Casimir bounds for Fe₁₅ as a ring of 15

All 15 sites are Fe³⁺ (s = 5/2). H = Σ J Sᵢ·Sⱼ over 15 bonds (model values, cm⁻¹):
J = 40 on 1–2, 1–15, 2–3, 3–4, 4–5, 5–6, 6–7, 7–8, 8–9, 9–10, 10–11, 11–12, 12–13, 13–14, 14–15
Bound E₀, the lowest of its 4.7×10¹¹ energies, by splitting H into solvable pieces.

Bounds, including those in the coupled state's steps, are rounded outwards (lower ones down, upper ones up). Gaps, the slack and its shares come from the printed numbers.

If H is a sum of pieces, E₀ is at least the sum of their lowest eigenvalues. S(A) sums the spins on the sites A, so S(A)² = Σ s(s+1) + 2Σ Sᵢ·Sⱼ. Two such spins of sizes a and b, coupled to c (written a ⊗ b → c), have S(A)·S(B) = [c(c+1) − a(a+1) − b(b+1)]/2. Images are under the 30 symmetries generated by (2 15)(3 14)(4 13)(5 12)(6 11)(7 10)(8 9) and (1 2 3 4 5 6 7 8 9 10 11 12 13 14 15).

Minimizing each bond, E₀ ≥ −15×40×(5/2)×(5/2 + 1) = −5250. That would need S₁·S(2,15) = −2×8.75 = −17.5, below its minimum −15.

A star is a site with some of its neighbours. A linear program shares the couplings among stars:
  20 S₁·S(2,15) ≥ −20×(5/2)×(5 + 1) = −300 [15 images]
Pairs in several pieces get their full J: 2×20 = 40 on 1–2 (and pairs equivalent by symmetry). So E₀ ≥ −15×300 = −4500.

Any state's mean energy bounds E₀ from above. A collinear state with 2, 4, 6, 8, 10, 12, 14 down frustrates 1–15 and gives −14×250 + 250 = −3250. In a coupled state Sᵢ acts as gᵢS(A) (projection theorem), with g = 1 at first. Joining A to B adds the energy K times the product S(A)·S(B), where K = Σ J gᵢgⱼ over the bonds between them:
  Align S(5,7) to 5: g = 1/2.
  Align S(10,12) to 5: g = 1/2.
  Align S(13,15) to 5: g = 1/2.
  S(13,15) with S₁₄, 5 ⊗ 5/2 → 5/2: product (8.75 − 30 − 8.75)/2 = −15, K = 2×40×(1/2) = 40, energy −600; g scales by (30 − 15)/8.75 = 12/7 and −5/7.
  S₂ with S(13,14,15), 5/2 ⊗ 5/2 → 5: product (30 − 8.75 − 8.75)/2 = 6.25, K = 0, energy 0; g scales by 1/2 and 1/2.
  S₁ with S(2,13,14,15), 5/2 ⊗ 5 → 5/2: product (8.75 − 8.75 − 30)/2 = −15, K = 40×(1/2) + 40×(3/7) = 260/7, energy −3900/7; g scales by (8.75 − 15)/8.75 = −5/7 and 12/7.
  S(1,2,13,14,15) with S₄, 5/2 ⊗ 5/2 → 5: product (30 − 8.75 − 8.75)/2 = 6.25, K = 0, energy 0; g scales by 1/2 and 1/2.
  S(1,2,4,13,14,15) with S₃, 5 ⊗ 5/2 → 5/2: product (8.75 − 30 − 8.75)/2 = −15, K = 40×(3/7) + 40×(1/2) = 260/7, energy −3900/7; g scales by (30 − 15)/8.75 = 12/7 and −5/7.
  S(10,12) with S₁₁, 5 ⊗ 5/2 → 5/2: product (8.75 − 30 − 8.75)/2 = −15, K = 2×40×(1/2) = 40, energy −600; g scales by (30 − 15)/8.75 = 12/7 and −5/7.
  S₈ with S(10,11,12), 5/2 ⊗ 5/2 → 5: product (30 − 8.75 − 8.75)/2 = 6.25, K = 0, energy 0; g scales by 1/2 and 1/2.
  S(8,10,11,12) with S₉, 5 ⊗ 5/2 → 5/2: product (8.75 − 30 − 8.75)/2 = −15, K = 40×(1/2) + 40×(3/7) = 260/7, energy −3900/7; g scales by (30 − 15)/8.75 = 12/7 and −5/7.
  S(1,2,3,4,13,14,15) with S(8…12), 5/2 ⊗ 5/2 → 4: product (20 − 8.75 − 8.75)/2 = 1.25, K = 40×(216/343)×(36/49) < 18.507, energy < 23.14; g scales by 1/2 and 1/2.
  S(1,2,3,4,8…15) with S₆, 4 ⊗ 5/2 → 13/2: product (48.75 − 20 − 8.75)/2 = 10, K = 0, energy 0; g scales by (20 + 10)/48.75 = 8/13 and 5/13.
  S(1,2,3,4,6,8…15) with S(5,7), 13/2 ⊗ 5 → 3/2: product (3.75 − 48.75 − 30)/2 = −37.5, K = 2×40×(24/91)×(1/2) + 2×40×(5/13)×(1/2) = 2360/91, energy −88500/91.
So E₀ ≤ −2×600 − 3×3900/7 + 23.14 − 88500/91 < −3820.8, with S = 3/2.

method | certified E₀ | relative gap to −4263.3
15 bonds | ≥ −5250.0 | 23%
+ 15 stars | ≥ −4500.0 | 5.6%
+ mixtures of S(A)², S(B)², S(A)·S(B) on pairs, ≤ 6 connected sites, stars or bicliques (<0.1 s) | ≥ −4500.0 | 5.6%
SDP, ⟨O†O⟩ ≥ 0 for O linear in the spins (7 moments, <0.1 s) | ≥ −5135.3 | 20%
SDP, O quadratic (231 moments, 0.3 s) | ≥ −4295.5 | 0.76%
collinear | ≤ −3250.0 | 24%
coupled | ≤ −3820.8 | 10%
matrix-product state (80 multiplets kept, S = 1/2, 3 s) | ≤ −4263.3 | 0

Uncertified ⟨Sᵢ·Sⱼ⟩, averaged over images, in the matrix-product state (coupled state in brackets): −7.11 (−6.37) on 1–2. The last split's slack, −4263.3 + 4500 = 236.7, divides among its pieces by how far their means in that state (from unrounded correlations) exceed their minima:
piece | mean | minimum | share with images
20 S₁·S(2,15) | −284.2 | −300 | 100%